Is there a complete gap above band 3 of a centred rectangular lattice with plane group cm?

An atom in the infinite continuum has H = −∇² + V with

V = −4 cos x sin y − 2 cos 2y + 3 sin 2y.

The coordinates are the phases bᵢ·r of the conventional cell's reciprocal basis, so ∇² = ∂x² + 0.75∂y², with energies in units of ħ²b₁²/2m. Reciprocal vectors G = (h, j) have integer entries with h + j even, and |G|² = h² + 0.75j². Bound Δ = min E₄(k) − max E₃(k), over the whole Brillouin zone of the primitive cell.

Bounds are rounded outwards (lower ones down, upper ones up), and squared distances are rounded up. Percentages and bounds on Δ come from the printed numbers, unless marked “before rounding” or “by slope”.

Term by term V ≥ −(4×1 + 2×1 + 3×1) = −9, and subdividing the cell proves V ≥ v = −5.88. Treated as separate oscillators (uncertified), the wells give Δ ≈ 0.30.

well at (in units of π) | per primitive cell | V | curvatures κ | quanta √(2κ) | lowest level
(0, 0.77) | 1 | −5.87 | 2.60, 11.8 | 2.28, 4.86 | −2.30

Symmetry and time reversal leave 1/4 of the zone, a quadrilateral with corners Γ = (0, 0), (0, 1), (7/8, 0) and (1/8, 1), where |k|² ≤ 49/64. Plane waves up to a cutoff give upper bounds. On the rest H(k) ≥ d(G) = (|G| − |k|max)² − 5.88. If every d exceeds 1.3, subtracting Σ V|G⟩⟨G|V/(d − 1.3) over them (Schur) gives a lower matrix, whose levels below 1.3 are lower bounds at every k. Where a coarse search puts the edges, the two matrices give:

G² up to | waves | least d | E₃ at (1/2, 1/2) | E₄ at (1/2, 1/2)
4 | 9 | (√7 − 0.875)² − 5.88 ≈ −2.7 | ≤ 0.9038, no lower bound | ≤ 1.4576, no lower bound
12 | 23 | (√15.75 − 0.875)² − 5.88 ≈ 3.7 | [0.1690, 0.4741] | [0.4382, 0.6589]
27 | 47 | (√27.75 − 0.875)² − 5.88 ≈ 13.4 | [0.4446, 0.4458] | [0.6028, 0.6048]
52 | 99 | (√55.75 − 0.875)² − 5.88 ≈ 37.6 | [0.4451436, 0.4451438] | [0.6036517, 0.6036520]

With 99 waves, the symmetry points and corners show that Δ ≤ 0.6037 − 0.4451 = 0.1586:

k | levels for V = 0 | lower bands, roughly | E₃ | E₄
Γ | 0, 7/4 (×4) | −2.645, −0.783 | [−0.1813, −0.1812] | [1.1172, 1.1173]
(1/2, 1/2) | 7/16 (×2), 31/16 (×2) | −2.626, −0.997 | [0.4451, 0.4452] | [0.6036, 0.6037]
(0, 1) | 3/4 (×2), 1 (×2) | −2.619, −0.847 | [−0.3247, −0.3246] | [1.2316, 1.2317]
(7/8, 0) | 0.77 (×3), 1.27 | −2.619, −0.881 | [−0.2535, −0.2534] | [1.2435, 1.2436]

In between, use that H(k) − |k|² is affine in k. Cut the domain into six cells and freeze the three lowest states of each centre. Their top Ritz value is at least E₃ and convex in k, so the corners prove E₃ ≤ 0.5740:

corners | top Ritz value there
Γ, (0, 1), (1/8, 1) | 0.2070, −0.2562, −0.1839
Γ, (7/16, 0), (1/4, 1/4) | −0.1667, 0.5145, 0.0971
Γ, (1/2, 1/2), (1/8, 1) | 0.0778, 0.5461, −0.0936
(1/4, 1/4), (7/16, 0), (15/32, 1/4) | 0.0773, 0.5324, 0.5369
(1/4, 1/4), (15/32, 1/4), (1/2, 1/2) | 0.1041, 0.5208, 0.5292
(7/16, 0), (7/8, 0), (1/2, 1/2) | 0.5657, −0.2142, 0.5740

For E₄, cut the domain afresh, and in each cell add to the lower matrix a large multiple of the projector on the centre's three lowest states. That has rank three, so the least eigenvalue μ is still at most E₄. For any point c, μ − |k − c|² is concave in k, so its least value at the corners bounds the whole cell. With rounded entries this gives E₄ ≥ 0.4717:

corners | μ there | c | squared distance to c | least difference
Γ, (0, 1), (1/8, 1) | 0.7836, 1.1443, 1.1540 | (0.02, 0.26) | 0.0511, 0.4111, 0.4218 | 0.7322
Γ, (7/16, 0), (1/4, 1/4) | 1.1077, 0.5204, 0.9164 | (7/16, 0) | 0.1915, 0, 0.0821 | 0.5204
Γ, (1/2, 1/2), (1/8, 1) | 0.8824, 0.5169, 1.0541 | (0.46, 0.46) | 0.3703, 0.0028, 0.3310 | 0.5121
(1/4, 1/4), (7/16, 0), (1/2, 1/2) | 0.9204, 0.5056, 0.5365 | (0.46, 0.21) | 0.0453, 0.0336, 0.0647 | 0.4718
(7/16, 0), (11/16, 1/4), (1/2, 1/2) | 0.5004, 1.0694, 0.5454 | (0.46, 0.19) | 0.0276, 0.0545, 0.0737 | 0.4717
(7/16, 0), (7/8, 0), (11/16, 1/4) | 0.4895, 1.2167, 1.0853 | (7/16, 0) | 0, 0.1915, 0.1094 | 0.4895

Conversely, E₃ ≥ 0.49300088 at about (0.444, 0) and E₄ ≤ 0.53809009 at about (0.442, 2×10⁻⁵), both found by the bisection below, so Δ ≤ 0.04508921. The slack is the distance to that, as a share of its size. Now bisect the worst cell repeatedly, each half keeping its parent's bound if that is better. Here the corner values and distances aren't rounded. For comparison, the last column uses only that √(E + 5.88) has slope at most 1 in k, with at least as many cells.

cells | max E₃ ≤ | min E₄ ≥ | Δ ≥ | slack | time | Δ ≥, by slope
2 + 2 | 1.8881 | −0.3660 | −2.2541 | 5099% | 49 ms | −5.5863
6 + 6 | 0.5740 | 0.4720 | −0.1020 | 326% | 0.2 s | −2.9319
24 + 24 | 0.5283 | 0.5139 | −0.0144 | 132% | 0.8 s | −1.1224
100 + 100 | 0.4953 | 0.5367 | 0.0414 | 8.2% | 3.4 s | −0.2824
400 + 400 | 0.49300095 | 0.53808999 | 0.04508904 | 0.00038% | 14 s | −0.0255

So 0.04508904 ≤ Δ ≤ 0.04508921, and the gap is complete. Before rounding, the cutoff's uncertainty in the two levels behind the upper bound makes up 87% of this interval. Discarding the cells whose bounds rule them out puts the maximum within 0.001 of (0.444, 0) and the minimum within 0.003 of (0.442, 0), up to symmetry. The symmetry points and corners alone overestimate Δ by at least 0.6036 − 0.4452 − 0.04509 = 0.11331. The oscillator estimate is about 6.7 times the gap.

The same proof at other depths gives:

V scaled by | max E₃ | min E₄ | Δ
0.25 | [1.7898, 1.7899] | [1.3886, 1.3887] | [−0.4013, −0.4011]
0.5 | [1.4254, 1.4255] | [1.5091, 1.5094] | [0.0836, 0.0840]
0.75 | [0.9813, 0.9815] | [1.0864, 1.0870] | [0.1049, 0.1057]
1 | [0.49300088, 0.49300095] | [0.53808999, 0.53809009] | [0.04508904, 0.04508921]

The gap opens between 0.25 and 0.5 times this depth.